Frustrating spins 1/2 and 1 on an 8-site fragment of the face-centred cubic lattice

Sites 1, 2, 7, 8 have spin s = 1; sites 3, 4, 5, 6 have spin s = 1/2. H = Σ J Sᵢ·Sⱼ over 9 bonds:
J = 4 on 3–4, 3–6, 5–6
J = 1 on 1–3, 2–3, 6–8, 7–8
J = x on 1–2, 6–7
As x rises from 0, bound the first point x* at which the ground state's total spin changes.

Bounds are rounded outwards (lower ones down, upper ones up), and the intercepts and slopes of the states' lines are rounded up. Percentages come from the printed bounds.

Write H = A + xB. For x ≤ 0, Lieb–Mattis applies to the sublattices {1,2,4,6,7} and {3,5,8}, of spins 3×1 + 2×1/2 = 4 and 2×1/2 + 1 = 2, so S = 2. Let E be the lowest energy with S = 2, and F that of the other 6 sectors. Certified diagonalization (<0.1 s) gives, at x = 0:
S | multiplets | energy ≥ | slope ⟨B⟩ ≤
0 | 30 | −8.569 | −1.806
1 | 72 | −8.707 | −0.802
2 | 76 | −8.955 | 1.204
3 | 52 | −7.925 | 1.182
4 | 24 | −5.926 | 1.099
5 | 7 | −2.805 | 1.173
The one sector left out has energy ≥ 5.499.

Split B into solvable pieces:
  S₁·S₂ ≥ −1×(1 + 1) = −2
  S₆·S₇ ≥ −(1/2)×(1 + 1) = −1
So B ≥ −2 − 1 = −3. By Weyl, F ≥ −8.707 − 3x while E's state at x = 0 gives E ≤ −8.954 + 1.204x, so x* ≥ 0.247/4.204 ≥ 0.0587.

E and F are concave, so they lie above their chords and below their states' lines ⟨A⟩ + x⟨B⟩. The spin holds while one of E's lines is under F's chords, and has changed once one of F's lines is under E's chords. A coarse scan first finds the spin changed at x = 0.5, so start there.
x = 0.5: E ≥ −8.374 with line −8.931 + 1.116x, and F ≥ −9.493 (S = 0) with line −8.546 − 1.891x.
  −8.954 + 1.204x minus F's chord is −0.247 at 0 and 1.141 at 0.5, so x* ≥ 0.5×0.247/1.388 ≥ 0.088.
  S = 1's line from x = 0, −8.706 − 0.802x, minus E's chord is 0.249 at 0 and −0.733 at 0.5, so x* ≤ 0.5×0.249/0.982 ≤ 0.127.
x = 0.1: E ≥ −8.836 with line −8.953 + 1.189x, and F ≥ −8.788 (S = 1) with line −8.706 − 0.817x.
  [0, 0.1] is safe: at worst, at 0.1, −8.834 < −8.788.
  −8.953 + 1.189x minus F's chord is −0.0461 at 0.1 and 1.1345 at 0.5, so x* ≥ 0.1 + 0.4×0.0461/1.1806 ≥ 0.1156.
  −8.706 − 0.817x minus E's chord is 0.0483 at 0.1 and −0.7405 at 0.5, so x* ≤ 0.1 + 0.4×0.0483/0.7888 ≤ 0.1245.
x = 0.13: E ≥ −8.7996 with line −8.9533 + 1.1833x, and F ≥ −8.8126 (S = 1) with line −8.7056 − 0.8224x.
  −8.9533 + 1.1833x minus F's chord is −0.04697 at 0.1 and 0.013129 at 0.13, so x* ≥ 0.1 + 0.03×0.04697/0.060099 ≥ 0.1234.
  −8.7056 − 0.8224x minus E's chord is 0.04816 at 0.1 and −0.012912 at 0.13, so x* ≤ 0.1 + 0.03×0.04816/0.061072 ≤ 0.1237.

So 0.1234 ≤ x* ≤ 0.1237. The width is 0.24% of the lower end, and Weyl's bound reached 48% of that end. To first order in x, S = 1 would cross at (−8.707 + 8.955)/(1.204 + 0.802) ≈ 0.124. Classical spins start to cant near 0.250. Further diagonalization finds a ground state with S = 1 at x = 0.124; S = 0 at x = 0.5, 1, 1.5, 2, 3, 5 and 10.